Free energy of the Blume–Capel model on the medial trellis lattice

The infinite medial trellis lattice has sites A to E in each cell (x,y). The bonds are A–B, A–B(1,0), A–D(1,−1), A–E(0,−1), B–C, B–C(−1,0), C–D, C–E, D–E, D–E(−1,0) and their translates, where a bare letter means cell 0. Each site has a spin σ = +1, 0 or −1. The Boltzmann weight has a factor (3/2)^(σᵢσⱼ) for each bond and 2^(σᵢ²) for each site. Z sums these weights on a box of N sites with free boundaries. Bound p = lim (ln Z)/N, which is −βf per site.

Bounds are rounded outwards (lower ones down, upper ones up). Gaps and percentages come from the printed numbers.

Give the states +, 0, − independent probabilities (19/24, 1/8, 1/12) on every site. By Gibbs–Bogoliubov, p is at least any state's entropy plus its mean log weight, here 0.6520 + 1.0035 ln(3/2) + (7/8) ln 2, so p ≥ 1.6653.

Order the sites by y, then x, then letter, and write the weight as a product of one factor W per site, which depends on that site and on a few earlier ones, its shield. Summing over the last site turns its W into a number R(shield), and so on backwards, so each site multiplies Z by between min R and max R. Moving a positive factor from some sites in one W to their translates in another leaves p unchanged, and can make R more even. Each site is numbered 0, and its shield 1, 2, … is the first k of its list, but always includes those before the semicolon, with which it interacts.
A: D(1,−1), E(0,−1); A(−1,0), C(−1,0), D(2,−1), E(1,−1), E(−1,0)
B: A, C(−1,0), A(−1,0); E(−1,0), D(2,−1), E(1,−1), D(3,−1)
C: B; E(−1,0), A, D(2,−1), E(1,−1), D(3,−1), E(2,−1)
D: C, E(−1,0); D(−1,0), E(−2,0), A, D(2,−1), E(1,−1)
E: D, C; A, E(−1,0), D(2,−1), E(1,−1), D(3,−1)
Shield states are listed up to reversing all spins.

With nothing moved, only the sites that interact with site 0 matter.
A: W = (3/2)^(σ₀σ₁ + σ₀σ₂) · 2^(σ₀²), so R(++) = 9/2 + 1 + 8/9 = 115/18, R(+0) = R(0+) = 3 + 1 + 4/3 = 16/3, R(+−) = R(00) = 2×2 + 1 = 5.
B: W = (3/2)^(σ₀σ₁ + σ₀σ₂ + σ₀σ₃) · 2^(σ₀²), so R(+++) = 27/4 + 1 + 16/27 = 901/108, R(++0) = R(+0+) = R(0++) = 9/2 + 1 + 8/9 = 115/18, R(+0−) = R(+−0) = R(0+−) = R(000) = 2×2 + 1 = 5, and otherwise R = 16/3.
C: W = (3/2)^(σ₀σ₁) · 2^(σ₀²), so R(+) = 3 + 1 + 4/3 = 16/3, R(0) = 2×2 + 1 = 5.
D: W = (3/2)^(σ₀σ₁ + σ₀σ₂) · 2^(σ₀²), so R(++) = 9/2 + 1 + 8/9 = 115/18, R(+0) = R(0+) = 3 + 1 + 4/3 = 16/3, R(+−) = R(00) = 2×2 + 1 = 5.
E: W = (3/2)^(σ₀σ₁ + σ₀σ₂) · 2^(σ₀²), so R(++) = 9/2 + 1 + 8/9 = 115/18, R(+0) = R(0+) = 3 + 1 + 4/3 = 16/3, R(+−) = R(00) = 2×2 + 1 = 5.
Hence 5 × 5 × 5 × 5 × 5 ≤ e^(5p) ≤ 115/18 × 901/108 × 16/3 × 115/18 × 115/18, and 1.609 ≤ p ≤ 1.872.

At k = 1, move factors from 2 of A to 0 of E; 1 of B to 0 of A; 3 of B to 0 of A; 2 of B to 0 of C; 1,2 of A to 0,2 of D and 1,2 of E to 0,1 of D.
A: W = (3/2)^(σ₀σ₁ + σ₀σ₂) · 2^(σ₀²) · (12/13)^(−2σ₀² + σ₂²) · (7/8)^(σ₁σ₂), so R(++) = 4.2656 + 0.8077 + 0.8426 ≈ 5.916, R(+0) = 3.521 + 1 + 1.565 = 6.086, R(+−) = 2×2.476 + 1.055 = 6.007, R(0+) = 3.2500 + 0.9231 + 1.4444 ≈ 5.618, R(00) = 2×2.347 + 1 = 5.694.
B: W = (3/2)^(σ₀σ₁ + σ₀σ₂ + σ₀σ₃) · 2^(σ₀²) · (12/13)^(σ₁² + σ₂² + σ₃²), so R(+++) = 5.309 + 0.787 + 0.466 = 6.562, R(++0) = R(+0+) = R(0++) = 3.8343 + 0.8521 + 0.7574 ≈ 5.444, R(++−) = R(+−+) = R(+−−) = 2.3596 + 0.7865 + 1.0487 ≈ 4.195, R(+00) = R(0+0) = R(00+) = 2.769 + 0.923 + 1.231 = 4.923, R(+0−) = R(+−0) = R(0+−) = 2×1.704 + 0.852 = 4.260, R(000) = 2×2.000 + 1 = 5.000.
C: W = (3/2)^(σ₀σ₁) · 2^(σ₀²) · (13/12)^(σ₀²), so R(+) = 13/4 + 1 + 13/9 = 205/36, R(0) = 2×13/6 + 1 = 16/3.
D: W = (3/2)^(σ₀σ₁ + σ₀σ₂) · 2^(σ₀²) · (8/7)^(σ₀σ₁ + σ₀σ₂), so R(++) = 5.8776 + 1 + 0.6806 ≈ 7.558, R(+0) = R(0+) = 3.4286 + 1 + 1.1667 ≈ 5.595, R(+−) = R(00) = 2×2.000 + 1 = 5.000.
E: W = (3/2)^(σ₀σ₁ + σ₀σ₂) · 2^(σ₀²) · (13/12)^(σ₀²) · (7/8)^(σ₁σ₂), so R(++) = 4.2656 + 0.8750 + 0.8426 ≈ 5.983, R(+0) = R(0+) = 3.250 + 1 + 1.444 = 5.694, R(+−) = 2×2.476 + 1.143 = 6.095, R(00) = 2×2.1667 + 1 ≈ 5.333.
Hence, rounding outwards, 5.617 × 4.194 × 16/3 × 5.000 × 5.333 ≤ e^(5p) ≤ 6.086 × 6.562 × 205/36 × 7.559 × 6.096, and 1.623 ≤ p ≤ 1.852.

Next, arbitrary moved factors are optimized for each side separately, the lower one by a local search. The upper bound is then the Markov entropy decomposition, which replaces the entropy per site by that of a site given its shield. Gaps are relative to Δ = p − 1.5607, the gain over uniformly random states, which is 0.176 at the midpoint of the best bounds.
k | shield states | p ≥ | p ≤ | gap/Δ | time
1 | 31 | 1.694 | 1.818 | 70% | 0.3 s
2 | 34 | 1.700 | 1.797 | 55% | 0.2 s
3 | 70 | 1.707 | 1.774 | 38% | 0.3 s
4 | 205 | 1.716 | 1.758 | 24% | 0.4 s
5 | 610 | 1.721 | 1.752 | 18% | 1 s
6 | 1,825 | 1.726 | 1.748 | 13% | 10 s
7 | 5,470 | 1.7320 | 1.7414 | 5.3% | 32 s

The Bethe approximation, 1.7172, lies 8.4% of Δ below the best lower bound. At k = 4, the upper bound is 1.872 with nothing moved, 1.833 with one-site factors and 1.758 with pairs, as with all factors.

The local distribution that attains the k = 7 upper bound has, uncertified, ⟨σᵢσⱼ⟩ = 0.389 and ⟨σᵢ²⟩ = 0.855, against 0.502 and 0.875 in the product state. With the weight 2^(σᵢ²) changed to w^(σᵢ²), w = 3/2 gives p ≤ 1.5017 and w = 8/3 gives p ≤ 1.9927. As p is convex in ln w, with slope ⟨σᵢ²⟩, chords to p ≥ 1.7320 prove 0.80 ≤ ⟨σᵢ²⟩ ≤ 0.91, averaged over sites.